Three different atoms in a one-dimensional trap

Atoms A, B and C of masses 3, 2 and 4 move on a continuous line, each in a harmonic trap with ħ = ω = 1. Pairs repel by gδ(x − x′), with g(AB) = 5, g(AC) = 1 and g(BC) = 5. E is the third level of odd parity of the internal motion, without the centre of mass's ½.

Bounds are rounded outwards (lower ones down, upper ones up). Gaps come from the printed numbers.

In mass-scaled coordinates this is a plane oscillator, where a pair of reduced mass μ makes a δ line of strength γ = g√μ: 5√(6/5) = 5.4772 for AB, 1√(12/7) = 1.3093 for AC and 5√(4/3) = 5.7735 for BC. Each ordering fills a wedge of angle φ, with cos²φ = (6/5) × (12/7)/3² = 8/35 (61.439°) for BAC, cos²φ = (6/5) × (4/3)/2² = 2/5 (50.768°) for ABC and cos²φ = (12/7) × (4/3)/4² = 1/7 (67.792°) for ACB. Free levels are 2, 2, 4, 4, 4, 4, 6, 6, …, and hard cores on all three pairs give 1 + 180°/50.768° in ABC, so 4 ≤ E ≤ 4.546.

Weinstein weakens each line by letting it act on only n Hermite modes. With G their free resolvent, each negative eigenvalue of 1/γ + G(ε) is a level lifted above ε. One mode for each line lifts this level by less than 0.01.

Rayleigh–Ritz with polynomials in each wedge's polar coordinates gives upper bounds. Gaps are relative to the shift from 4, about 0.239.
n | trial functions | lower | upper | gap | time
1 | hard cores | 4.00 | 4.55 | 230% | 0.10 s
2 | 18 | 4.23 | 4.42 | 79% | 0.11 s
4 | 60 | 4.23923 | 4.23942 | 0.079% | 0.17 s
8 | 126 | 4.239362 | 4.239376 | 0.0059% | 0.24 s
16 | 270 | 4.2393739 | 4.2393756 | 0.00071% | 0.47 s
32 | 432 | 4.23937528 | 4.23937552 | 0.00010% | 1.2 s
So 4.23937528 ≤ E ≤ 4.23937552. Eight modes give 4.048 without AB (whose trial ⟨V⟩ is 0.087), 4.237 without AC (whose trial ⟨V⟩ is 0.002) and 4.001 without BC (whose trial ⟨V⟩ is 0.097).

The same methods enclose the other low levels of this symmetry.
level | free | bounds (lower at n = 8) | all cores hard
lowest | 2 | [2.876200, 2.876248] | 1 + 180°/67.792° ≈ 3.655 in ACB
second | 2 | [3.571000, 3.571069] | 1 + 180°/61.439° ≈ 3.930 in BAC
fourth | 4 | [4.79529, 4.79545] | 3 + 180°/67.792° ≈ 5.655 in ACB
fifth | 4 | [5.426279, 5.426290] | 3 + 180°/61.439° ≈ 5.930 in BAC
sixth | 4 | [5.51573, 5.51606] | 1 + 360°/67.792° ≈ 6.310 in ACB

Scaling all couplings:
g(AB), g(AC), g(BC) | lower at n = 16 | upper
0.5, 0.1, 0.5 | 4.0227687 | 4.0227688
2.5, 0.5, 2.5 | 4.1259115 | 4.1259122
10, 2, 10 | 4.3609775 | 4.3609793
50, 10, 50 | 4.5039856 | 4.5039866